Power iteration with two-sided bounds for the transverse-field Ising model on two triangles that share a side

The bonds ⟨ij⟩ are 1–2, 1–3, 2–3, 2–4, 3–4. With Pauli matrices, H = Σ J ZᵢZⱼ − Σ h Xᵢ. Enclose the lowest eigenvalue E₀ for
  (a) J = −1; h = 2
  (b) J = 1 on 2–3 and −2 elsewhere; h = 4
  (c) J = −1; h = 4

Bounds are rounded outwards (lower ones down, upper ones up). Percentages come from the rounded numbers as printed.

(a) No off-diagonal element is positive, so by Perron–Frobenius some ground state is nonnegative and has every symmetry. Up to the site permutations (1 4) and (2 3), and flipping all spins, the amplitudes (with their weights) are ψ₁ on ↑↑↑↑ (2), ψ₂ on ↓↑↑↑ (4), ψ₃ on ↑↓↑↑ (4), ψ₄ on ↓↓↑↑ (4), ψ₅ on ↓↑↑↓ (2). The weight w counts the configurations that share an amplitude. H is symmetric for the squared norm Σ wψ², and ⟨H⟩ = Σ wψ(Hψ)/Σ wψ². On the amplitudes, H acts as
  (Hψ)₁ = −5ψ₁ − 4ψ₂ − 4ψ₃
  (Hψ)₂ = −2ψ₁ − ψ₂ − 4ψ₄ − 2ψ₅
  (Hψ)₃ = −2ψ₁ + ψ₃ − 4ψ₄ − 2ψ₅
  (Hψ)₄ = −4ψ₂ − 4ψ₃ + ψ₄
  (Hψ)₅ = −4ψ₂ − 4ψ₃ + 3ψ₅

For any positive ψ, E₀ lies between the least and the greatest ratio Hψ/ψ (Collatz–Wielandt), taken entry by entry. A well-chosen constant minus H amplifies the ground state. Apply 1 − H repeatedly, removing common factors. Each row gives valid bounds, rounded outwards, with the first entry that sets each, and the best are kept:
ψ | Hψ | least ratio | greatest ratio
(1, 1, 1, 1, 1) | (−13, −9, −7, −7, −5) | −13.0000 (ψ₁) | −5.0000 (ψ₅)
(7, 5, 4, 4, 3) | (−71, −41, −32, −32, −27) | −10.1429 (ψ₁) | −8.0000 (ψ₃)
(39, 23, 18, 18, 15) | (−359, −203, −162, −146, −119) | −9.2052 (ψ₁) | −7.9333 (ψ₅)
(199, 113, 90, 82, 67) | (−1807, −973, −770, −730, −611) | −9.1195 (ψ₅) | −8.5555 (ψ₃)
The last ψ has ⟨H⟩ = (−719186 − 439796 − 277200 − 239440 − 81874)/(79202 + 51076 + 32400 + 26896 + 8978) ≤ −8.8515.

Hence −9.1195 ≤ E₀ ≤ −8.8515, a gap of 7.0% of the trial energy's depth below the best unsymmetrized configuration (at −5). Numerically (uncertified) E₀ ≈ −8.8570, so the lower bound has 98% of the slack.

(b) Now
  (Hψ)₁ = −7ψ₁ − 8ψ₂ − 8ψ₃
  (Hψ)₂ = −4ψ₁ + ψ₂ − 8ψ₄ − 4ψ₅
  (Hψ)₃ = −4ψ₁ − ψ₃ − 8ψ₄ − 4ψ₅
  (Hψ)₄ = −8ψ₂ − 8ψ₃ − ψ₄
  (Hψ)₅ = −8ψ₂ − 8ψ₃ + 9ψ₅

Apply 6 − H repeatedly:
ψ | Hψ | least ratio | greatest ratio
(1, 1, 1, 1, 1) | (−23, −15, −17, −17, −7) | −23.0000 (ψ₁) | −7.0000 (ψ₅)
(29, 21, 23, 23, 13) | (−555, −331, −375, −375, −235) | −19.1380 (ψ₁) | −15.7619 (ψ₂)
(729, 457, 513, 513, 313) | (−12863, −7815, −8785, −8273, −4943) | −17.6448 (ψ₁) | −15.7923 (ψ₅)
The last ψ has ⟨H⟩ = −71137408/4199568 ≤ −16.9392.

Hence −17.6448 ≤ E₀ ≤ −16.9392, a gap of 7.1% of the trial energy's depth below the best unsymmetrized configuration (at −7). Numerically E₀ ≈ −16.9645, so the lower bound has 96% of the slack.

(c) Now
  (Hψ)₁ = −5ψ₁ − 8ψ₂ − 8ψ₃
  (Hψ)₂ = −4ψ₁ − ψ₂ − 8ψ₄ − 4ψ₅
  (Hψ)₃ = −4ψ₁ + ψ₃ − 8ψ₄ − 4ψ₅
  (Hψ)₄ = −8ψ₂ − 8ψ₃ + ψ₄
  (Hψ)₅ = −8ψ₂ − 8ψ₃ + 3ψ₅

Apply 2 − H repeatedly:
ψ | Hψ | least ratio | greatest ratio
(1, 1, 1, 1, 1) | (−21, −17, −15, −15, −13) | −21.0000 (ψ₁) | −13.0000 (ψ₅)
(23, 19, 17, 17, 15) | (−403, −307, −271, −271, −243) | −17.5218 (ψ₁) | −15.9411 (ψ₃)
(449, 345, 305, 305, 273) | (−7445, −5673, −5023, −4895, −4381) | −16.5813 (ψ₁) | −16.0476 (ψ₅)
The last ψ has ⟨H⟩ = −29006336/1772560 ≤ −16.3640.

Hence −16.5813 ≤ E₀ ≤ −16.3640, a gap of 1.9% of the trial energy's depth below the best unsymmetrized configuration (at −5). Numerically E₀ ≈ −16.3667, so the lower bound has 99% of the slack.